Sum-rule bounds on the polarizability of FCO⁺

FCO⁺ is linear, in the order F–C–O along z. It has F–C = 1.20 Å and C–O = 1.12 Å. Ĥ is the Coulomb Hamiltonian of 6 electrons (16 more are frozen) in 6 orbitals: 7σ² 2π⁴ of Hartree–Fock (RHF) in aug-cc-pVDZ, and the 3 virtual combinations spanning their coupled response to an electric field along z. Its rounded integrals define a finite-basis problem, not the continuum one. Energies are in Eh, with totals counted from E(RHF) = −211.805 Eh. The Fock levels are 7σ −1.120 (90% on O), 2π −0.969 (67% on O), v₁ −0.112 (65% on C) and v₂ 0.212. Percentages are uncertified weights of orbitals on atoms and, below, of vectors in excitations i → a of the RHF determinant (only the largest are listed).

ψ is the lowest of 55 ¹A₁ states (in C₂v). An excited state n, at ω above it, has strength s = |⟨n|Z|ψ⟩|², where Z sums the electrons' coordinates. Bound α_zz = 2Σs/ω in atomic units, from the sums m_k = Σsωᵏ, which are expectation values in ψ, and a sharp floor under ω. Bounds are rounded outwards. Widths are taken from the printed bounds; other table entries, intermediate steps and diagnostics use unrounded values.

Z takes ψ into 54 excited ¹A₁ states, as 78% 2π → v₁ and 19% 7σ → v₂. The lowest (97% 2π → v₁) has ω ≥ Δ = 0.464. Both ψ and Δ come from an untimed diagonalization, and are then verified. The sums are m₀ = 4.43495, m₁ = 3.36882, m₂ = 2.66205 and m₃ = 2.23161. Putting every ω at Δ gives Unsöld's α_zz ≤ 2m₀/Δ = 8.8699/0.464 ≈ 19.2. The mean is a₁ = m₁/m₀ = 0.75961, so by convexity α_zz ≥ 8.8699/0.75961 ≈ 11.67. With the variance b₁² = m₂/m₀ − a₁² ≈ 0.02324, the worst case is a 2×2 matrix with elements a₁, b₁ and a* that has one level at Δ. That needs a* = 0.464 + 0.02324/(0.75961 − 0.464) ≈ 0.5426, so α_zz ≤ 8.8699/(0.75961 − 0.02324/0.5426) ≈ 12.38. From m₃ the true element is a₂ ≈ 1.273, and 8.8699/(0.75961 − 0.02324/1.273) ≈ 11.964 is a lower bound again. In general the sums through m_2k fix k Lanczos steps, and α_zz = 2m₀/(a₁ − b₁²/(a₂ − b₂²/…)). As the derivatives of 1/ω alternate in sign, this is too low when cut off after a_k (Gauss), and too high when closed by the a* that puts a pole at Δ (Radau):
k | a_k | b_k | a* | α_zz ≥ | ≤ | width/middle
1 | 0.7596 | 0.1524 | 0.5426 | 11.67 | 12.38 | 5.9%
2 | 1.273 | 0.4511 | 0.7426 | 11.964 | 12.046 | 0.68%
3 | 1.910 | 0.6839 | 0.8646 | 11.991 | 12.004 | 0.11%
4 | 2.533 | 0.8799 | 0.9281 | 11.9946 | 11.9966 | 0.017%

The 4 steps take 0.7 ms. At k = 2, Gauss puts the rounded strengths 4.124 at 0.718 and 0.311 at 1.315, and Radau 0.303 at 0.464, 4.010 at 0.758 and 0.122 at 1.553. The uncertified spectrum's main lines are 3.51 at 0.693 (94% 2π → v₁), 0.791 at 0.953 (96% 7σ → v₂) and 0.0996 at 1.327 (76% 2π² → v₁²). Radau's pole at Δ gives 11% of its bound, but that level is dark. The upper side has 62% of the unrounded slack. The oscillator strengths sum to 2m₁ = 6.74, against 6 active electrons, and Kirkwood's continuum formula 4m₀²/6 = 13.11 is no lower bound here: it exceeds the upper one.

For comparison, coupled Hartree–Fock with all electrons and all of aug-cc-pVDZ gives α_zz = 16.6 (uncertified). At a frequency ν < 0.464, 2/ω becomes 1/(ω − ν) + 1/(ω + ν). At k = 4, the ν² coefficient of α_zz lies in [23.057, 23.138], and α_zz(ν) in:
ν | k = 1 | k = 2 | k = 4
0.14 | [12.08, 13.02] | [12.42, 12.56] | [12.4650, 12.4689]
0.28 | [13.5, 15.8] | [14.04, 14.48] | [14.138, 14.160]
0.42 | [16.8, 33.4] | [18.0, 22.7] | [18.29, 18.69]